Effective mass along ∇x from the ground state's density, in a tetragonal lattice with space group P4/ncc

In the infinite continuum, H = −∇² + (∇²√ρ)/√ρ has ground state √ρ, where

ρ = 1 + 0.3 C₁ − 0.4 C₂
C₁ = sin x sin 2z + sin y sin 2z
C₂ = sin 2x cos y sin z − cos x sin 2y sin z

The coordinates are the phases of the reciprocal basis vectors, in which ∇² = ∂x² + ∂y² + 0.75∂z². For small k along ∇x the lowest band is φ|k|². Bound φ = m/m*, which is also a mean-field condensate's superfluid fraction at this density.

Bounds are rounded outwards (lower ones down, upper ones up). Percentages come from the printed numbers.

For periodic u, the state √ρ exp(iκ(x + u)) has energy κ²J, where J = ⟨ρ|∇(x + u)|²⟩ is a mean over the cell. The best u is exact to order κ², so φ = min J. Subdividing the cell proves 0.38 ≤ ρ ≤ 1.62, so φ ≥ 0.38. By Cauchy–Schwarz, any conserved current also gives a lower bound. A uniform one gives φ ≥ 1/⟨1/ρ⟩ ≥ 0.90, and straight streamlines (Leggett) the mean of each line's harmonic mean, φ ≥ 0.92. At fixed x, ρ averages to 1, so no u(x) improves on φ ≤ 1.

Any u has a residual r = ∇·ρ∇(x + u), and correcting it would lower J by exactly ⟨r (−∇·ρ∇)⁻¹ r⟩. Replacing ρ there by its extremes puts the minimum between J − R/0.38 and J − R/1.62, where R = ⟨r (−∇²)⁻¹ r⟩. These 31 waves are needed, with −∇²f = tf:

wave | t | mean square
f₁ = cos x sin 2z | 4 | 1/4
f₂ = cos 2x cos y sin z | 5.75 | 1/8
f₃ = sin x sin 2y sin z | 5.75 | 1/8
f₄ = cos x sin y | 2 | 1/4
f₅ = sin x cos y cos z | 2.75 | 1/8
f₆ = sin 2x | 4 | 1/2
f₇ = sin 2y cos z | 4.75 | 1/4
f₈ = cos x sin y cos 2z | 5 | 1/8
f₉ = sin 2x cos 2z | 7 | 1/4
f₁₀ = cos 2x sin 2y cos z | 8.75 | 1/8
f₁₁ = sin x cos y cos 3z | 8.75 | 1/8
f₁₂ = cos 3x sin y | 10 | 1/4
f₁₃ = cos x sin 3y | 10 | 1/4
f₁₄ = sin 3x cos y cos z | 10.75 | 1/8
f₁₅ = sin x cos 3y cos z | 10.75 | 1/8
f₁₆ = sin 2y cos 3z | 10.75 | 1/4
f₁₇ = cos 3x sin y cos 2z | 13 | 1/8
f₁₈ = cos x sin 3y cos 2z | 13 | 1/8
f₁₉ = cos x sin y cos 4z | 14 | 1/8
f₂₀ = cos 2x sin 2y cos 3z | 14.75 | 1/8
f₂₁ = sin 4x | 16 | 1/2
f₂₂ = sin 2x cos 4z | 16 | 1/4
f₂₃ = sin 3x cos y cos 3z | 16.75 | 1/8
f₂₄ = sin x cos 3y cos 3z | 16.75 | 1/8
f₂₅ = cos 3x sin 3y | 18 | 1/4
f₂₆ = sin 4x cos 2z | 19 | 1/4
f₂₇ = sin 4x cos 2y | 20 | 1/4
f₂₈ = sin 2x cos 4y | 20 | 1/4
f₂₉ = cos 3x sin 3y cos 2z | 21 | 1/8
f₃₀ = sin 4x cos 2y cos 2z | 23 | 1/8
f₃₁ = sin 2x cos 4y cos 2z | 23 | 1/8

∇x·∇C₁ = f₁ and ∇x·∇C₂ = 2 f₂ + f₃. So u = 0 has r = 0.3 f₁ − 0.8 f₂ − 0.4 f₃ and R = 0.3²×(1/4)/4 + 0.8²×(1/8)/5.75 + 0.4²×(1/8)/5.75 ≈ 0.02302, giving 0.939 ≤ φ ≤ 0.986. Next vary u in f₁, f₂ and f₃.

−∇·(C₁∇f₁) = (1/2) f₄ + (1/2) f₆ − (7/2) f₁₉ − 2 f₂₂
−∇·(C₂∇f₁) = (1/8) f₅ − (3/8) f₇ − (7/8) f₁₀ − (7/8) f₁₁ + (9/8) f₁₄ + (9/8) f₁₆ + (13/8) f₂₀ − (15/8) f₂₃
−∇·(C₁∇f₂) = −(9/16) f₅ + (21/16) f₁₀ + (21/16) f₁₁ + (25/16) f₁₄ − (33/16) f₂₀ − (37/16) f₂₃
−∇·(C₂∇f₂) = −(1/8) f₄ + (5/16) f₈ − (5/8) f₁₂ − (5/8) f₁₃ + (13/16) f₁₇ + (13/16) f₁₈ + f₂₁ − (9/8) f₂₅ − (19/16) f₂₆ + (5/4) f₂₇ + (21/16) f₂₉ − (23/16) f₃₀
−∇·(C₁∇f₃) = (9/16) f₅ + (13/16) f₇ − (21/16) f₁₀ − (21/16) f₁₁ − (25/16) f₁₅ − (25/16) f₁₆ + (33/16) f₂₀ + (37/16) f₂₄
−∇·(C₂∇f₃) = (1/8) f₄ − (1/4) f₆ − (5/16) f₈ + (7/16) f₉ − (5/8) f₁₂ + (5/8) f₁₃ + (13/16) f₁₇ − (13/16) f₁₈ − (9/8) f₂₅ + (5/4) f₂₈ + (21/16) f₂₉ − (23/16) f₃₁

With coefficients c₁, c₂ and c₃, J = 1 − 0.15 c₁ + 0.2 c₂ + 0.1 c₃ + c₁² + 0.71875 c₂² + 0.71875 c₃². Near its minimum, u = 0.07 f₁ − 0.14 f₂ − 0.07 f₃ has J ≈ 0.97701 and
r = 0.02 f₁ + 0.005 f₂ + 0.0025 f₃ − 0.007 f₄ − 0.0083125 f₅ − 0.0035 f₆ + 0.0065625 f₇ − 0.00875 f₈ − 0.01225 f₉ + 0.0030625 f₁₀ + 0.0030625 f₁₁ + 0.0525 f₁₂ + 0.0175 f₁₃ + 0.097125 f₁₄ − 0.0328125 f₁₅ − 0.0013125 f₁₆ − 0.06825 f₁₇ − 0.02275 f₁₈ + 0.0735 f₁₉ + 0.0021875 f₂₀ − 0.056 f₂₁ + 0.042 f₂₂ − 0.149625 f₂₃ + 0.0485625 f₂₄ + 0.0945 f₂₅ + 0.0665 f₂₆ − 0.07 f₂₇ − 0.035 f₂₈ − 0.11025 f₂₉ + 0.0805 f₃₀ + 0.04025 f₃₁.
Then R ≈ 0.001029 (its largest parts being 16% from f₂₃, 12% from f₂₅ and 11% from f₁₄), so 0.9743 ≤ φ ≤ 0.9764. The best u has the symmetry of ∇x·∇ρ, and all such waves up to a cutoff give:

symmetrized waves in u | J ≤ | φ ≥ | φ ≤ | width/(1 − φ) | time
9 with t ≤ 5.75 | 0.9770 | 0.9743 | 0.9764 | 8.7% | 1 ms
22 with t ≤ 10.75 | 0.9768 | 0.9745 | 0.9763 | 7.4% | 0.9 ms
51 with t ≤ 19.75 | 0.97612 | 0.97545 | 0.97597 | 2.2% | 6 ms
113 with t ≤ 32 | 0.975861 | 0.975782 | 0.975843 | 0.25% | 3 ms
251 with t ≤ 55.75 | 0.9758288 | 0.9758206 | 0.9758269 | 0.026% | 15 ms
445 with t ≤ 81.75 | 0.97582547 | 0.97582454 | 0.97582526 | 0.0030% | 31 ms

So 1.02477363 ≤ m*/m ≤ 1.02477440. Second order in ρ − 1 gives 1 − 0.02302, which is provably too high, by about 4.8% of 1 − φ. Along ∇z, φ lies in [0.9589, 0.9590], so that direction is heavier.

Changing the modulation gives:

ρ | second order | certified φ
1 + 0.15 C₁ − 0.2 C₂ | 0.9942 | [0.9941, 0.9942]
1 − 0.4 C₂ | 0.9826 | [0.9819, 0.9820]
1 + 0.3 C₁ | 0.9944 | [0.9942, 0.9943]